The best shape of cluster for the Kondo–Hubbard model on the triangular lattice at n = 5/3

Spin-½ electrons move on an infinite two-dimensional lattice. Each site i also has a localized spin ½, labelled i′. The bond vectors, in the lattice basis, are (1,0), (0,1), (1,1). Each site has six bonds.

  H = −Σ_bonds t T_ij + Σ_sites [U d_i + J_K S_i·S_i′],

with T_ij = Σ_σ (c†_iσ c_jσ + h.c.), n_i = n_i↑ + n_i↓, d_i = n_i↑ n_i↓ and S_i the spin at i. Here t = 1, U = 6 and J_K = −8. There are n = 5/3 electrons per site, and e is the ground-state energy per site.

Which of these clusters of four sites gives the highest lower bound on e? Sites are named by position, so 10 is the site at (1,0).
  (a) 00 01 10 12
  (b) 01 10 11 22
  (c) 00 01 02 11
  (d) 00 01 10 11

Bounds are rounded outwards (lower ones down, upper ones up), and a tiny safety margin can shift even round values. Gaps come from the printed numbers.

Averaging a ground state over the lattice's symmetries keeps its energy and gives equivalent terms equal means. So if a cluster operator h has the same total coefficient, for each type of term, as one cell of H − μ Σ n_i, then e − (5/3)μ = ⟨h⟩, which is at least the lowest level λ of h over all sectors of particle number and Sᶻ. Each bound has its own best μ, and a cluster's means refer to a mixture of the lowest states of h with the right density. A cell has three bonds, so with the sites numbered as listed, equal weights are:
cluster | bonds | shape | weight of a bond | of a site
(a) | 12 13 24 | path | 1 | 1/4
(b) | 13 23 34 | star | 1 | 1/4
(c) | 12 14 23 24 | triangle, one dangling site | 3/4 | 1/4
(d) | 12 13 14 24 34 | two triangles | 3/5 | 1/4

Upper bounds come from trial states. Uncorrelated sites, filled at random so as to minimize just the on-site terms, have energy 10/3. A Fermi sea among frozen local spins (a net spin of 0.67 per site) gives e ≤ 2.5680. Separate strips holding 11/15 of the bonds, in matrix-product states of bond dimension 36, give e ≤ 2.6785. A gap is the distance from a lower bound to 2.5680, relative to the energy 10/3 − 2.5680 ≈ 0.7653 gained over the uncorrelated sites.

Each bound is at its best μ. N lists the particle numbers in one optimal mixture, with uncertified probabilities.
cluster | equal weights | optimized weights | gap | N | seconds
(a) | 1.4148 | 1.5349 | 135% | 6 (0.33), 7 (0.67) | 0.3
(b) | 1.3446 | 1.5774 | 129% | 6 (0.33), 7 (0.67) | 0.3
(c) | 1.9724 | 2.3333 | 31% | 5 (0.028), 6 (0.396), 7 (0.458), 8 (0.118) | 0.3
(d) | 2.1964 | 2.3333 | 31% | 6 (0.42), 7 (0.49), 8 (0.09) | 0.3

Clusters (c) and (d) tie for best after optimization, while with equal weights (d) is best. Reweighting helps (c) most, by 0.3609.

The weights of (a), at μ = 11.39, round to
  h = −1.34 T_12 − 1.66(T_13 + T_24)/2 − 7.24(S_1·S_1′ + S_2·S_2′)/2 − 0.76(S_3·S_3′ + S_4·S_4′)/2 + 3.62(d_1 + d_2)/2 + 2.38(d_3 + d_4)/2 − 8.14(n_1 + n_2)/2 − 3.25(n_3 + n_4)/2.
With 0, 1, 2, … electrons the lowest levels are about 0.00, −6.46, −11.48, −13.85, −15.95, −17.00, −17.449, −17.448, −16.78. The proved minimum gives e ≥ −17.4487 + 11.39 × 5/3 ≥ 1.5346. A separate certificate, not shown, has less rounded coefficients, and its own minimum over all particle numbers gives 1.5349.

For (c), at μ = 11, h is the sum over rows of the coefficient times the average of the operators.
operators | equal share | mean at equal shares (uncertified) | optimized coefficient, rounded
T_ij, total −3:
  T_12, T_24 | 1/2 | 0.45 | −2
  T_14 | 1/4 | 0.15 | −1
  T_23 | 1/4 | 0.76 | 0
S_i·S_i′, total −8:
  S_1·S_1′, S_4·S_4′ | 1/2 | 0.06 | −3.94
  S_2·S_2′ | 1/4 | 0.14 | −1.97
  S_3·S_3′ | 1/4 | 0.06 | −2.09
d_i, total 6:
  d_1, d_4 | 1/2 | 0.74 | 2.76
  d_2 | 1/4 | 0.44 | 1.38
  d_3 | 1/4 | 0.74 | 1.86
n_i, total −11:
  n_1, n_4 | 1/2 | 1.74 | −5.74
  n_2 | 1/4 | 1.44 | −2.87
  n_3 | 1/4 | 1.74 | −2.39
The levels are about 0.00, −5.36, −9.70, −12.61, −14.69, −15.998, −16.005, −16.003, −16.000. The proved minimum gives e ≥ −16.0051 + 11 × 5/3 ≥ 2.3282. A separate certificate with less rounded coefficients gives 2.3333. Equal weights let ⟨T_23⟩ exceed ⟨T_14⟩ by 0.61, and the optimum brings both to about 0.33.

The gap 0.2347 of (c) splits among the terms of H by the difference of their uncertified means:
term | coefficient per site | mean in the bound | in the best trial state | part of the gap
T_ij | −3 | 0.3333 | 0.2551 | 0.235
S_i·S_i′ | −8 | 0.0833 | 0.0833 | 0.000
d_i | 6 | 0.6667 | 0.6667 | 0.000

Two shapes can share H, each adding its own λ. Pairing (c) with (a), (b) or (d) gains nothing at this precision.

Result: 2.3333 ≤ e ≤ 2.5680, a gap of 31%. The lower bound comes from the separate certificate for cluster (c).

With J_K and U set to zero, the optimized bounds become (a) −2.0001, (b) −2.0001, (c) −1.0001 and (d) −1.0001, so the lead is unchanged.